Do 3dδ and 4dσ cross in LiHe⁴⁺?

An electron in ℝ³ has H = −½Δ − 3/r_A − 2/r_B in atomic units, with A and B fixed R apart. In ξ = (r_A+r_B)/R and η = (r_B−r_A)/R, the level 3dδ has axial angular momentum m = 2, no node in ξ and no node in η, and 4dσ has m = 0, one node in ξ and 2 nodes in η (the names are those of the united atom). Are their energies E(R) ever equal?

Bounds are rounded outwards (lower ones down, upper ones up). The column "apart by at least" and the percentage come from the printed bounds.

3dδ starts from charge 5's 3d as −25/18 + (20/189)R². At large R, 3dδ becomes A's n = 3 parabolic state with n₁ = 0, n₂ = 0, at −1/2. There it is about −1/2 − 2/R + 8/R³ − 34/R⁴.
4dσ starts from charge 5's 4d as −25/32 − (5/112)R². 2sσ, 3pσ and 4dσ never cross, so at large R they end at −9/8 (n = 2 on A), −1/2 (n = 2 on B) and −1/2 (n = 3 on A) (in a tie B's state is lower, as it feels the larger neighbour), 4dσ with parabolic numbers n₁ = 1, n₂ = 1. There it is about −1/2 − 2/R + 8/R³ − 43/R⁴.
These series put 3dδ lower at small R and 4dσ lower at large R.

With E = −2p²/R², 2r_Ar_B(H−E) is the sum of X = −∂(ξ²−1)∂ + m²/(ξ²−1) + p²(ξ²−1) − 5Rξ on ξ > 1 and Y = −∂(1−η²)∂ + m²/(1−η²) + p²(1−η²) − Rη on |η| < 1. 3dδ pairs X's lowest eigenvalue α with Y's lowest β, and 4dσ the second with the third. As α + β grows with p and vanishes at the level, a level is above a trial energy exactly when its α + β > 0 there. On Laguerre and Legendre series, X and Y are diagonal plus a sum of squares. Dropping the squares beyond a cut gives exact floors under α and β, and zeroing the coefficients beyond it gives ceilings.
At R = 5 and p = 3.3, 3dδ has α ≤ −14.02 and β ≤ 13.97, so α + β ≤ −0.05; 4dσ has α ≥ −11.7 and β ≥ 11.8, so α + β ≥ 0.1. So 3dδ < −2(3.3/5)² < 4dσ.
At R = 7 and p = 4.36, 3dδ has α ≥ −18.40 and β ≥ 18.44, so α + β ≥ 0.04; 4dσ has α ≤ −16.12 and β ≤ 16.07, so α + β ≤ −0.05. So 4dσ < −2(4.36/7)² < 3dδ.
Hence they cross between 5 and 7. At 7, cuts at N Laguerre and L Legendre terms give:
N | L | 4dσ | 3dδ | apart by at least | time
3 | 4 | [−0.907, −0.724] | [−0.904, −0.771] | overlap | 5 ms
3 | 6 | [−0.813, −0.772] | [−0.776, −0.774] | overlap | 5 ms
3 | 8 | [−0.7793, −0.7771] | [−0.7747, −0.7746] | 0.0024 | 5 ms
4 | 10 | [−0.77746, −0.77745] | [−0.77468, −0.77467] | 0.00277 | 6 ms

Bisecting [5, 7], with cuts that enclose each level to 1/30 of their difference before rounding:
R | 3dδ | 4dσ | lower | N, L (each the larger of the two levels')
6 | [−0.81727, −0.81726] | [−0.81802, −0.81800] | 4dσ | 4, 9
5.5 | [−0.8434, −0.8433] | [−0.8408, −0.8407] | 3dδ | 4, 9
5.8 | [−0.82728, −0.82727] | [−0.82694, −0.82693] | 3dδ | 4, 10
5.9 | [−0.82221, −0.82220] | [−0.82244, −0.82243] | 4dσ | 4, 10
5.85 | [−0.824725, −0.824722] | [−0.824679, −0.824677] | 3dδ | 4, 10
5.88 | [−0.82321, −0.82320] | [−0.82334, −0.82333] | 4dσ | 4, 10
5.86 | [−0.824217, −0.824216] | [−0.824229, −0.824228] | 4dσ | 4, 11
A crossing lies in [5.85, 5.86], a range of 0.17%. The product RE falls as R grows, by the virial theorem, so the energy there is between 5.86×(−0.82422)/5.85 ≥ −0.8257 and 5.85×(−0.82472)/5.86 ≤ −0.8233, using long cuts for 3dδ's floor at 5.86 and its ceiling at 5.85.

There, uncertified, 3dδ has kinetic energy 0.528, ⟨ξ⟩ = 1.50 and ⟨η⟩ = 0.47 in its eigenfunctions of X and Y, and 4dσ has 0.561, 1.46 and 0.33, so the slopes differ by 0.033/5.85 ≈ 0.0056.

Since RE falls, on a stretch [x, y] the difference 3dδ − 4dσ is at least (y × 3dδ's floor at y − x × 4dσ's ceiling at x)/y:
on [14.9953, 15], (14.9953×0.63186 − 15×0.63163)/15 ≥ 3.20×10⁻⁵;
on [14.9906, 14.9953], (14.9906×0.6319 − 14.9953×0.63167)/14.9953 ≥ 3.19×10⁻⁵;
on [14.9859, 14.9906], (14.9859×0.63194 − 14.9906×0.63171)/14.9906 ≥ 3.18×10⁻⁵;
on [14.9812, 14.9859], (14.9812×0.63198 − 14.9859×0.63175)/14.9859 ≥ 3.17×10⁻⁵;
on [14.9765, 14.9812], (14.9765×0.63202 − 14.9812×0.63179)/14.9812 ≥ 3.17×10⁻⁵;
on [14.9718, 14.9765], (14.9718×0.63206 − 14.9765×0.63183)/14.9765 ≥ 3.16×10⁻⁵;
on [14.9671, 14.9718], (14.9671×0.6321 − 14.9718×0.63187)/14.9718 ≥ 3.15×10⁻⁵;
on [7, 7.007], (7×0.7774 − 7.007×0.7745)/7.007 ≥ 0.00212.
With 747 more such stretches, not shown, that excludes a crossing from 7 to 15.